Ising model on the Shastry–Sutherland lattice, with J₁, J₂, W and h

The infinite Shastry–Sutherland lattice has sites (1,−2), (−2,−1), (2,1), (−1,2), repeated with periods (6,0) and (0,6), with metric R² = x² + y². Each site has a spin σ = ±1, and H = Σ J σᵢσⱼ + Σ W σᵢσⱼσₖ − Σ h σᵢ, counting each pair once, with couplings labelled by symmetry class. W acts on every image of the triangle (2,1), (−1,2), (1,4) (1 per site).

class | R² | example | pairs per site
1 | 8 | (4,−1) to (2,1) | 1/2
2 | 10 | (2,1) to (−1,2) | 2

Bound the ground-state energy per site, E₀, for (J₁, J₂, W, h) = (8, 2, −2, 1), (3, 2, 1, 1), (10, −3, −2, 1), (6, −6, 2, 1) and (−5, 1, −1, 1).

With spatial averages M = ⟨σ⟩, C = ⟨σᵢσⱼ⟩ and T = ⟨σᵢσⱼσₖ⟩, the energy per site is E = (1/2)J₁C₁ + 2J₂C₂ + WT − hM. An inequality that holds in every state of a small cluster can be averaged over all the cluster's symmetry images. That makes it a linear constraint on these moments in any configuration, periodic or not. Below, a, b, c, … are the values on a cluster's sites, in order, and brackets give the classes of their pairs. Each step adds a constraint that the last optimum violates, and minimizes E again. The steps were picked from a wider search, with the final certificate known.

For (8, 2, −2, 1), E = −M + 4C₁ + 4C₂ − 2T. Term by term, E ≥ −11 at the moments (M, C₁, C₂, T) = (1, −1, −1, 1).
On the pair a (2,1), b (−1,2) [in class 2], L₁ = ⟨(1−a)(1−b)⟩ = 1 − 2M + C₂ ≥ 0. It was −2 at the last optimum; now linear programming gives E ≥ −10 at (0, −1, −1, 1).
On the triangle a (2,1), b (−1,2), c (1,4) [bc in class 1; ab, ac in 2], ⟨(a+b+c)²⟩ = 3 + 2C₁ + 4C₂ ≥ 1, as the sum is odd, so L₂ = 1 + C₁ + 2C₂ ≥ 0. It was −2; now E ≥ −13/2 at (1/2, −1, 0, 1).
On (4,−1), (2,1) [in class 1], L₃ = ⟨(1−a)(1−b)⟩ = 1 − 2M + C₁ ≥ 0. It was −1; now E ≥ −6 at (0, −1, 0, 1).
On (2,1), (−1,2), (1,4) [bc in 1; ab, ac in 2; abc in T], L₄ = ⟨(1−a)(1−b)(1−c)⟩ = 1 − 3M + C₁ + 2C₂ − T ≥ 0. It was −1; now E ≥ −17/3 at (−1/3, −1, 0, 1).
On the sites of L₃, L₅ = ⟨(1+a)(1+b)⟩ = 1 + 2M + C₁ ≥ 0. It was −2/3; now E ≥ −13/3 at (−1/3, −1/3, −1/3, 1).
The certificate is E + 13/3 = (1/3)L₂ + (5/3)L₄ + 2L₅ + (1/3)(1 − T), in which no term is negative. From above, a search of periodic cells suggests σ = +1 only where y ≡ 1, 5 mod 9 (12-site cell). Per cell 4 of 6 and 16 of 24 pairs are antiparallel, which matches the optimum, so E₀ = −13/3.
Relative to the ordering energy (a uniformly random configuration’s energy minus this one’s), 13/3, the gap went 154%, 131%, 50%, 38%, 31%, 0, and dropping one constraint reopens it to 6.2% (L₂), 38% (L₄) or 31% (L₅). For general couplings the multipliers are (5J₂ − J₁ − h)/3 on L₂, (J₁ − 2J₂ + h)/3 on L₄, (J₁ − 2J₂)/2 on L₅ and (2J₂ − J₁ − 3W − h)/3 on (1 − T). Varying h alone, the proof holds for −4 ≤ h ≤ 2. Above 2 the structure is beaten by σ = −1 only where x ≡ 1 mod 3 (4-site cell), with moments (0, −1, 0, 0).

For (3, 2, 1, 1), E = −M + (3/2)C₁ + 4C₂ + T. With L₁ to L₅, E ≥ −7/2 at (0, 1, −1, −1).
On (2,1), (−1,2), (1,4) [bc in class 1; abc in T], ⟨(1−a)(1−b)(1+c) + (1−a)(1+b)(1−c)⟩ = 2 − 2M − 2C₁ + 2T, so L₆ = 1 − M − C₁ + T ≥ 0. It was −1; now E ≥ −19/6 at (1/3, −1/3, −1/3, −1).
The certificate is E + 19/6 = (1/3)L₁ + (11/6)L₂ + (1/3)L₆ + (2/3)(1 + T). Take σ = −1 only where y ≡ 1, 5 mod 9 (12-site cell). Per cell 4 of 6 and 16 of 24 pairs are antiparallel, which matches the optimum, so E₀ = −19/6.
Relative to the ordering energy, 19/6, the gap went 11%, 0, and dropping one constraint reopens it to 80% (L₂) or 11% (L₆). Dropping just L₁ costs nothing. The simpler choice of σ = −1 only where x ≡ 1 mod 2 (4-site cell) has moments (0, 1, −1, 0), so the certificate's nonzero term is 1 + T = 1, and it lies (2/3)·1 = 2/3 above the lower bound.

For (10, −3, −2, 1), E = −M + 5C₁ − 6C₂ − 2T. With L₁ to L₆, E ≥ −13 at (0, −1, 1, 1).
On the sites of L₂, (b+c−a)² ≥ 1 gives L₇ = 1 + C₁ − 2C₂ ≥ 0. It was −2; now E ≥ −44/7 at (−1/7, −5/7, 1/7, 1).
On the sites of L₄, L₈ = ⟨(1−a)(1+b)(1+c)⟩ = 1 + M + C₁ − 2C₂ − T ≥ 0. It was −8/7; now E ≥ −5 at (0, −1, 0, 0).
The certificate is E + 5 = (3/2)L₃ + L₇ + 2L₈ + (1/2)(1 + C₁). Take σ = −1 only where x ≡ 1 mod 3 (4-site cell). Per cell 2 of 2 and 4 of 8 pairs are antiparallel, which matches the optimum, so E₀ = −5.
Relative to the ordering energy, 5, the gap went 160%, 26%, 0, and dropping one constraint reopens it to 20% (L₇) or 26% (L₈). Dropping just L₃ costs nothing. As T = −(1/2)L₃ + L₇ − L₈ + (1/2)(1 + C₁), any configuration within ε of E₀ has −(1/2)ε ≤ T ≤ ε.

For (6, −6, 2, 1), E = −M + 3C₁ − 12C₂ + 2T. With L₁ to L₈, E ≥ −10 at (−1, 1, 1, −1).
The certificate is E + 10 = L₆ + 4L₇ + 4(1 − C₂) + (1 + T). Take σ = −1 everywhere. Per cell 0 of 2 and 0 of 8 pairs are antiparallel, which matches the optimum, so E₀ = −10.
Relative to the ordering energy, 10, dropping one constraint reopens the gap to 20% (L₆) or 53% (L₇). For general couplings the multipliers are h on L₆, (J₁ + 2h)/2 on L₇, −J₁ − 2J₂ − 2h on (1 − C₂) and W − h on (1 + T). Varying h alone, the proof holds for 0 ≤ h ≤ 2. Above 2 the structure is beaten by σ = +1 everywhere, with moments (1, 1, 1, 1).

For (−5, 1, −1, 1), E = −M − (5/2)C₁ + 2C₂ − T. With L₁ to L₈, E ≥ −31/6 at (−1/3, 1, −1, 1).
On the sites of L₆, ⟨(1+a)(1−b)(1+c) + (1+a)(1+b)(1−c)⟩ = 2 + 2M − 2C₁ − 2T, so L₉ = 1 + M − C₁ − T ≥ 0. It was −4/3; now E ≥ −9/2 at (0, 1, −1, 0).
The certificate is E + 9/2 = L₁ + L₉ + (3/2)(1 − C₁) + (1 + C₂). Take σ = −1 only where x ≡ 1 mod 2 (4-site cell). Per cell 0 of 2 and 8 of 8 pairs are antiparallel, which matches the optimum, so E₀ = −9/2.
Relative to the ordering energy, 9/2, the gap went 15%, 0, and dropping one constraint reopens it to 15% (L₉). Dropping just L₁ costs nothing. As M = −(1/2)L₁ + (1/2)(1 + C₂), any configuration within ε of E₀ has −(1/2)ε ≤ M ≤ (1/2)ε.

The searches whose results were kept took 0.4 s.